The mass polarization in the lowest ⁴S level of Si¹¹⁺, from bounds on energies

Si¹¹⁺ has three electrons around a clamped point nucleus of charge Z = 14. In the continuum, H = Σᵢ(pᵢ²/2 − 14/rᵢ) + Σᵢ<ⱼ 1/rᵢⱼ hartree. The sector ⁴S has spin 3/2, L = 0 and even parity, with multiplets at E₁ ≤ E₂ ≤ …. Enclose the mean of A = Σᵢ<ⱼ pᵢ·pⱼ in the exact state at E₁.

Bounds, including the one on the percentage change in the shift, are rounded outwards (lower ones down, upper ones up). Widths and that change come from the printed bounds.

Let E(s) be the lowest ⁴S level of H + sA. Using the exact state as a trial function for it gives E(s) ≤ E₁ + s⟨A⟩. So an upper bound on E₁ and a lower bound on E(s) confine ⟨A⟩, from below if s > 0 and from above if s < 0. With 300 Gaussians exp(−Σ aᵢⱼ rᵢ·rⱼ), projected on ⁴S, E₁ ≤ −128.57610. That state has ⟨A⟩ = −0.1062, which isn't a bound. A separate calculation gives E₁ ≥ −128.577 and E₂ ≥ −127.687.

With T the kinetic energy, (Σpᵢ)² ≥ 0 gives A ≥ −T, and Σ(pᵢ − pⱼ)² ≥ 0 gives A ≤ 2T. The virial theorem has ⟨T⟩ = −E₁, so for free −128.577 ≤ ⟨A⟩ ≤ 257.154.

Temple's inequality for H + sA needs a lower bound ρ on its second level. The kinetic energy T + sA is at least (1 − s)T for s > 0, and (1 − 2|s|)T for s < 0. By dilation, −127.687 divided by the same factor will do. It sinks to −128.57610 at s = 0.0069 and s = −0.0035, which limits the steps. We reoptimize the Gaussians for each s, and use the form of the inequality that weights the residual by inverse kinetic energy, in ball arithmetic. The sixth column is the width of E(s)'s enclosure divided by the size of s.
s | ρ | E(s) ≤ | E(s) ≥ | ⟨A⟩ | width per step | seconds
−0.002 | −128.200 | −128.57598 | −128.58171 | ≤ 2.81 | 2.9 | 14
−0.0005 | −127.815 | −128.57605 | −128.57909 | ≤ 5.98 | 6.1 | 12
−0.0002 | −127.739 | −128.57608 | −128.57887 | ≤ 13.9 | 14 | 12
−0.00005 | −127.700 | −128.57609 | −128.57874 | ≤ 52.8 | 53 | 13
0.00005 | −127.694 | −128.57611 | −128.57874 | ≥ −52.8 | 53 | 13
0.0002 | −127.713 | −128.57612 | −128.57882 | ≥ −13.6 | 14 | 12
0.0005 | −127.751 | −128.57616 | −128.57900 | ≥ −5.80 | 5.7 | 13
0.002 | −127.943 | −128.57641 | −128.58014 | ≥ −2.02 | 1.9 | 14

The best steps are 0.002 and −0.002, so −2.02 ≤ ⟨A⟩ ≤ 2.81, a width of 3.8% of the kinetic energy. At s = 0 the same inequality gives E₁ ≥ −128.57871, a width of only 0.0026.

To first order a nucleus of mass M shifts the level by ⟨(Σpᵢ)²⟩/2M = (−E₁ + ⟨A⟩)/M. With −128.577 ≤ E₁ ≤ −128.57610, the numerator lies in [126.5, 131.4]. The sign of ⟨A⟩ isn't decided, but it changes the shift that reduced masses alone would give by at most 2.2%.